Temple and Schur bounds for V₄ as a triangle with a dangling site

All 4 sites are V⁴⁺ (s = 1/2). H = Σ J Sᵢ·Sⱼ over 4 bonds (model values, cm⁻¹):
J = 200 on 3–4
J = 20 on 1–2, 1–3
J = 16 on 2–3
Bound E(S), the lowest energy of total spin S, and find the ground state's spin.

Bounds are rounded outwards (lower ones down, upper ones up), and the terms of Schur's sum are rounded up. Errors and differences come from the printed numbers.

With S(…) summing spins, H is H₀ = 20 S₁·S₂ + 200 S₃·S₄ plus V = 20 S₁·S₃ + 16 S₂·S₃. If S(1,2) and S(3,4) have spins a and b, H₀ has Kambe's levels ε = 10 a(a+1) + 100 b(b+1) − 165. Piece by piece,
  16 S₃·S(1,2) ≥ −16×(1/2)×(1 + 1) = −16
  4 S₁·S₃ ≥ −4×(1/2)×(1/2 + 1) = −3
Pairs in several pieces get their full J: 16 + 4 = 20 on 1–3. So V ≥ −16 − 3 = −19.

By Weyl, a sector's nth level is at least its nth ε − 19; ρ is this bound for n = 2. Its first Kambe state has ⟨H⟩ = η ≥ E, where each bond of V adds J × projection factors × the dot product of the groups it joins. V's squared elements w to other states follow from 6j symbols, and only nonzero ones are listed. Temple gives E ≥ η − Σw/(ρ − η) if η < ρ. The Schur complement gives E ≥ L if L < ρ and Σ w/(ε − 19 − L) ≤ η − L.

S = 1, 3 multiplets: (a, b) = (1, 0) at ε = −145, (0, 1) at 35, (1, 1) at 55.
  η = −145 + 0 + 0 = −145, and ρ = 16.
  To (0, 1) at 35: w = (20 − 16)²×1/16 = 1
  To (1, 1) at 55: w = (20 + 16)²×1/8 = 162
  Temple: E ≥ −145 − 163/161 ≥ −146.013.
  Schur: L = −145.897 works, as 1/161.897 + 162/181.897 ≤ 0.0062 + 0.8907 = 0.8969 ≤ 0.897.

S = 0, 2 multiplets: (a, b) = (0, 0) at ε = −165, (1, 1) at 55.
  η = −165 + 0 + 0 = −165, and ρ = 36.
  To (1, 1) at 55: w = (20 − 16)²×3/16 = 3
  Temple: E ≥ −165 − 3/201 ≥ −165.015.
  Schur: L = −165.015 works, as 3/201.015 ≤ 0.015 ≤ 0.015.

Diagonalization certifies −145.8511 ≤ E(1) ≤ −145.8510. Errors from that upper end, relative to η − E ≈ −145 + 145.851 = 0.851, with Schur and Ritz keeping the lowest Kambe states exactly:
  Weyl: ≥ −164 (2133%)
  Temple: ≥ −146.013 (19%)
  1 state: ≥ −145.897 (5.4%), ≤ −145 (100%)
  2 states: ≥ −145.898 (5.5%), ≤ −145.005 (99.4%)
Schur's bound holds at every size, but need not rise with it.

For other spins Weyl gives E(2) ≥ 36 from (1, 1). So S = 0 is lowest, by between −145.8511 + 165 = 19.1489 and −145.851 + 165.015 = 19.164 cm⁻¹.